A particle in a floor plan of eleven rectangles

· · · A B ·
· · C D E F
G H I J K ·

The columns are 1, 2, 2, 2, 4 and 3 wide, and the rows, from the top, 1, 4 and 3 high. Bound the lowest eigenvalue λ of the continuum −∇² in the lettered region, with ψ = 0 on its walls. Where is the coarse lower bound's slack?

Bounds are rounded outwards (lower ones down, upper ones up). Gaps come from the printed bounds.

Enlarging the region lowers λ, so the enclosing 14×8 box gives λ ≥ π²(1/196 + 1/64) ≥ 0.2045. Rounding it into a disc of the same area 83 also lowers it (Faber–Krahn), so λ ≥ 2.4048²π/83 ≥ 0.2188. Along a wall-to-wall chord of length ℓ, the kinetic energy is at least π²/ℓ² per unit probability. Summed over the axis-parallel chords through a point, 1/ℓ² is 1/121 + 1/64 = 185/7744 in D, E, J and K; 1/121 + 1/49 = 170/5929 in C and I; 1/64 + 1/36 = 25/576 in A and B; 1/121 + 1/16 = 137/1936 in F; 1/121 + 1/9 = 130/1089 in G and H. So λ ≥ 185π²/7744 ≥ 0.2357.

The inscribed 8×7 rectangle CDEIJK gives λ ≤ 113π²/3136 ≤ 0.3557. A better trial state mixes the normalized ground states of three rectangles, each extended by zero: u₁ on CDEIJK (8×7, level 0.3557), u₂ on ABDEJK (6×8, level 0.4284) and u₃ on CDEF (11×4, level 0.6985). Where they overlap, (∫uᵢuⱼ, ∫∇uᵢ·∇uⱼ) is (0.866, 0.268) for u₁u₂; (0.606, 0.172) for u₁u₃; (0.680, 0.161) for u₂u₃. These are rounded to the safe side, and ψ = 5u₁ + 2u₂ + u₃ has ∫ψ² ≥ 56.1 and ∫|∇ψ|² ≤ 19.0286, so λ ≤ 0.3392.

Hersch's method gives each shared edge its own number p, and adds p∫ψ² over that edge to the energy on one side and −p∫ψ² on the other, which changes nothing in total. Each rectangle then separates into intervals with these Robin coefficients at their ends (∞ at walls), and λ is at least the lowest rectangle's level. The table gives each interval's two coefficients and its ground state, with rounded constants and coordinates measured within the rectangle, and adds up the exact levels, each rounded down.

rectangle | x ends: ground state | y ends: ground state | level ≥
A | (∞, −0.12): sin(0.701x) | (−1.07, ∞): sinh(0.461(1−y)) | 0.490 − 0.213 = 0.277
B | (0.12, ∞): sin(0.457(4−x)) | (−0.97, ∞): sin(0.299(1−y)) | 0.208 + 0.089 = 0.297
C | (∞, −0.42): sin(0.341x) | (0.03, ∞): sin(0.411(4−y)) | 0.116 + 0.168 = 0.284
D | (0.42, −0.06): cos(0.352x − 0.87) | (0.13, 1.07): sin(0.387(4−y) + 0.35) | 0.124 + 0.149 = 0.273
E | (0.06, 0.62): sin(0.320(4−x) + 0.48) | (0.23, 0.97): sin(0.417(4−y) + 0.41) | 0.102 + 0.174 = 0.276
F | (−0.62, ∞): sinh(0.584(3−x)) | (∞, ∞): sin(πy/4) | −0.341 + 0.616 = 0.275
G | (∞, −1.26): sinh(0.907x) | (∞, ∞): sin(πy/3) | −0.822 + 1.096 = 0.274
H | (1.26, −0.91): sinh(0.902x + 0.90) | (∞, ∞): sin(πy/3) | −0.814 + 1.096 = 0.282
I | (0.91, −0.3): sin(0.151x + 0.16) | (∞, −0.03): sin(0.504y) | 0.022 + 0.253 = 0.275
J | (0.3, −0.05): cos(0.306x − 0.77) | (∞, −0.13): sin(0.425y) | 0.093 + 0.180 = 0.273
K | (0.05, ∞): sin(0.422(4−x)) | (∞, −0.23): sin(0.312y) | 0.178 + 0.097 = 0.275

Hence λ ≥ 0.273, set by D and J. Subdividing tightens this. Each row below uses the optimal p on its grid for the lower bound, and Rayleigh–Ritz with piecewise biquadratic functions for the upper one. Graded parts grow as 1:3:5:… from both ends.

parts per side | numbers p | functions | lower | upper | gap/upper | time
1 | 13 | 27 | 0.276 | 0.294 | 6.1% | 7 ms
2 equal | 70 | 141 | 0.280 | 0.291 | 3.8% | 20 ms
4 equal | 316 | 633 | 0.2845 | 0.2897 | 1.8% | 30 ms
8 equal | 1336 | 2673 | 0.2869 | 0.2893 | 0.83% | 0.2 s
8 graded | 1336 | 2673 | 0.2879 | 0.2891 | 0.42% | 0.1 s
16 graded | 5488 | 10977 | 0.28870 | 0.28903 | 0.11% | 0.6 s

The certificate's 0.273 closes 70% of the gap between the chords' 0.2357 and the upper bound 0.28903.

With undivided rectangles, the best p makes all 11 levels equal, and their Lagrange multipliers act as probabilities. On the best trial state the 11 inequalities have a total slack of 0.28903 − 0.276 ≈ 0.013. The shares, uncertified, are:

rectangle | multiplier | trial probability | slack
E | 44.2% | 43.6% | 48.5%
D | 22.3% | 23.6% | 15.3%
K | 13.0% | 13.4% | 6.7%
J | 9.4% | 9.6% | 0.5%
C | 4.4% | 4.5% | 6.3%
I | 3.1% | 2.7% | 11.7%
F | 2.3% | 1.5% | 5.3%
B | 0.8% | 0.7% | 2.0%
A | 0.3% | 0.3% | 1.9%
H | 0.2% | 0.1% | 1.8%
G | <0.1% | <0.1% | <0.1%